Certified correlations of a spin-(½, 1) Heisenberg strip with two sites, one pentagon and one hexagon per cell

Each cell n ∈ ℤ has spins aₙ and bₙ of lengths ½ and 1 (ħ = 1), and

H = Σₙ [aₙ·bₙ + bₙ·aₙ₊₁ + aₙ·aₙ₊₂].

Bound the mean of O = aₙ·aₙ₊₂, averaged over n, in every ground state, and then other correlations.

Bounds, including those on probabilities, are rounded outwards (lower ones down, upper ones up). Widths and probabilities come from the printed bounds.

The spectrum of O runs from −0.75 to 0.25. A matrix-product state of bond dimension χ = 48 has energy at most U = −1.4235 per cell. A ground state of H is a trial state for H + tΣₙO, so if that operator's energy is at least L(t), then t⟨O⟩ ≥ L(t) − U.

For t = 2, that operator is the sum of the translates of

K = 0.3 a₁·b₁ + 0.1 a₂·b₂ + 0.6 a₃·b₃ + 0.1 b₁·a₂ + 0.9 b₂·a₃ + 3 a₁·a₃.

The lowest sectors of K begin at −2.711 for total spin ½, −2.7191 for 3/2 and −2.627 for 5/2. So ⟨O⟩ ≥ (−2.720 + 1.4235)/2 ≥ −0.649.

For t = −1, take

K = a₂·b₂ + b₁·a₂.

The cluster also holds a₁ and a₃, which this operator leaves free but the sectors count. The sectors of K begin at −1.5 for total spin ½, −1.5 for 3/2, −1.5 for 5/2 and 1 for 7/2. So ⟨O⟩ ≤ (−1.5 + 1.4235)/(−1) ≤ 0.077.

Averaged over translations, any state's density matrix on the consecutive sites a₁, b₁, a₂, b₂, a₃, b₃, a₄, b₄, a₅ (written a₁…a₅) has equal marginals on its first and last seven spins. Minimizing the energy over all such matrices, at round values of t picked with hindsight from the optimization below, gives:

t | L(t) | ⟨O⟩
−1 | −1.455 | ≤ 0.032
−0.5 | −1.418 | ≤ −0.011
−0.2 | −1.4271 | ≤ 0.018
0.2 | −1.4948 | ≥ −0.357
0.5 | −1.576 | ≥ −0.305
1 | −1.736 | ≥ −0.313

With t optimized for each side, and shown rounded, the interval closes as follows. Each row rests on separate certificates, which are not printed. Widths are fractions of the operator's spectral range.

best cluster tried of each length, by L(0) | L(0) | best t (lower, upper) | ⟨O⟩ | width | time
a₁…a₃ | −1.701 | 3.6, −0.866 | −0.674 to 0.065 | 74% | 0.05 s
a₁…b₃ | −1.534 | 1.017, −0.797 | −0.559 to 0.026 | 59% | 0.08 s
b₁…b₄ | −1.497 | 0.73, −0.54 | −0.539 to 0.005 | 54% | 0.2 s
a₁…b₄ | −1.483 | 0.67, −0.451 | −0.537 to −0.003 | 53% | 0.5 s
a₁…a₅ | −1.455 | 0.58, −0.37 | −0.305 to −0.018 | 29% | 5 s

Without any U, a₁…a₅ allows −0.501 to 0.25; with U = −0.957 (χ = 1), −0.479 to 0.25; with U = −1.371 (χ = 2), −0.362 to 0.080; with U = −1.382 (χ = 4), −0.353 to 0.064; with U = −1.402 (χ = 8), −0.334 to 0.031.

The same method bounds other means. The last two columns, from the density matrix that gives L(0) and from the trial state, are uncertified.

operator | spectral range | proved on a₁…a₅ | width | at L(0) | trial state
aₙ·bₙ | 1.5 | −0.820 to −0.435 | 26% | −0.644 | −0.656
aₙ·aₙ₊₂ | 1 | −0.305 to −0.018 | 29% | −0.166 | −0.111
aₙ·aₙ₊₁ | 1 | 0.029 to 0.150 | 12% | 0.098 | 0.105
bₙ·bₙ₊₁ | 3 | 0.063 to 0.738 | 23% | 0.424 | 0.469
aₙ·bₙ₊₁ | 1.5 | −0.196 to 0.300 | 33% | 0.055 | 0.003
bₙ·bₙ₊₂ | 3 | −1.293 to 0.366 | 55% | −0.669 | −0.394
aₙ·bₙ₊₂ | 1.5 | −0.024 to 0.496 | 35% | 0.392 | 0.251
aₙ·aₙ₊₃ | 1 | −0.305 to 0.040 | 35% | −0.198 | −0.101
bₙ·bₙ₊₃ | 3 | −1.422 to 0.417 | 61% | −1.048 | −0.711

These averages over n have consequences. The spins aₙ and bₙ add up to ½ with mean probability 62.3 to 88.0%. The signs of ⟨aₙ·bₙ₊₁⟩, ⟨bₙ·bₙ₊₂⟩, ⟨aₙ·bₙ₊₂⟩, ⟨aₙ·aₙ₊₃⟩ and ⟨bₙ·bₙ₊₃⟩ stay open.